A one-dimensional cluster A₂B₂ with contact forces

The real line holds two bosons A of mass 3 and two bosons B of mass 1. H = Σpᵢ²/2mᵢ + Σgᵢⱼδ(xᵢ − xⱼ) over six pairs (ħ = 1), where g(AA) = 1, g(AB) = −3 and g(BB) = −4. Is A₂B₂ stable, and where is the bottom E of its spectrum?

Decimal bounds, including those on the margin of stability, are rounded outwards (lower ones down, upper ones up). Percentages come from the printed bounds.

A pair of reduced mass μ has the cusp exp(−κ|x|), with κ = −μg: κ(AA) = −1 × 3/2 = −3/2, κ(AB) = 3 × 3/4 = 9/4 and κ(BB) = 4 × 1/2 = 2. So AB is bound at −½ × 9/4 × 3 = −27/8 and B₂ is bound at −½ × 2 × 4 = −4.

Hall–Post: the internal kinetic energy is the sum of the pairs' relative ones with weights (mᵢ + mⱼ)/8, and each weight divides that pair's energy. Dropping the AA repulsion leaves E ≥ −4 × (27/8)/(1/2) − 4/(1/4) = −43.

Barta: E is at least the least Hψ/ψ of any positive ψ. The product ψ of the six cusps cancels every δ, and decays in each gap at the rate a = Σκ of the pairs spanning it. With vᵢ = −∂ᵢ ln ψ/mᵢ, the four orderings up to reflection have
ordering | a | v | Hψ/ψ = −Σ½mv² | probability
AABB | 3, 9, 13/2 | −1, −2, 5/2, 13/2 | −3/2 − 6 − 25/8 − 169/8 = −127/4 | 260/1343
ABAB | 3, 5, 13/2 | −1, −2, −1/2, 13/2 | −3/2 − 2 − 3/8 − 169/8 = −25 | 468/1343
ABBA | 3, 5, 3 | −1, −2, 2, 1 | −3/2 − 2 − 2 − 3/2 = −7 | 507/1343
BAAB | 13/2, 5, 13/2 | −13/2, 1/2, −1/2, 13/2 | −169/8 − 3/8 − 3/8 − 169/8 = −43 | 108/1343
The least value, in BAAB, proves E ≥ −43. The probabilities go as 1/Πa, halved for ABBA and BAAB with no separate mirror image, and averaging gives E ≤ −28148/1343 ≤ −20.9590.

The v need not be a gradient. Squaring ∂ᵢ + mᵢvᵢ proves E ≥ −max Σ½mv² whenever the separation speeds of two neighbours, before and after their exchange, add up to at least −2g: −2 for AA, 6 for AB and 8 for BB. The optimum rounds to this, with v reversed and negated in mirror images.
ordering | v | Σ½mv²
AABB | −0.82, −1.82, 1.98, 5.98 | 25.8176
ABAB | −2.07, −1.58, 0.62, 5.92 | 25.77535
ABBA | −2.7, −2, 2, 2.7 | 25.87
BAAB | −5.01, 0.5, −0.5, 5.01 | 25.8501
In ABAB, for instance, AB has 0.49 + 5.51 = 6 with BAAB, BA has 2.2 + 3.8 = 6 with AABB and AB has 5.3 + 0.7 = 6 with ABBA. Hence E ≥ −25.87.

For an upper bound, let the rate in a gap depend freely on the two groups that it separates: a = 5.1 for A–AB₂, 5.9 for B–A₂B, 8.6 for A₂–B₂ and 6.8 for AB–AB.
ordering | probability, rounded to sum to 1 | v | Σ½mv² | contacts Σga
AABB | 0.2822 | −1.7, −7/6, 2.7, 5.9 | 27.43 | 5.1 − 25.8 − 23.6 = −44.3
ABAB | 0.3570 | −1.7, −1.7, 0.3, 5.9 | 23.32 | −15.3 − 20.4 − 17.7 = −53.4
ABBA | 0.2065 | −1.7, −1.7, 1.7, 1.7 | 11.56 | −15.3 − 27.2 − 15.3 = −57.8
BAAB | 0.1543 | −5.9, −0.3, 0.3, 5.9 | 35.08 | −17.7 + 6.8 − 17.7 = −28.6
The unrounded entries give E ≤ −24.0484, and sums of 3, 8 and 24 such functions, with identical particles told apart and then symmetrized, give −24.3527, −24.5823 and −24.6216 (1.3 s).

Against E ≤ −24.6216, relative gaps are 75% for Hall–Post, 75% for Barta and 4.9% for the unrounded v, whose bound is −25.8166 (10 ms). Dropping the AA repulsion lowers that to −27.861. Uncertified, the optimum's multipliers (and the trial state) give probability 0.337 (0.362) to ABAB, 0.330 (0.296) to AABB and 0.123 (0.174) to ABBA, the trial state's three likeliest orderings, while ⟨δ⟩ is 1.55 (2.23) for AA, 3.36 (3.25) for AB and 3.22 (3.13) for BB.

The same bound on the fragments gives thresholds of at least −14.5267 for A + AB₂, at least −7.3760 for B + A₂B, −27/4 for AB + AB and −4 for A₂ + B₂. So A₂B₂ is stable, by at least 10.0949, or about 41% of |E|.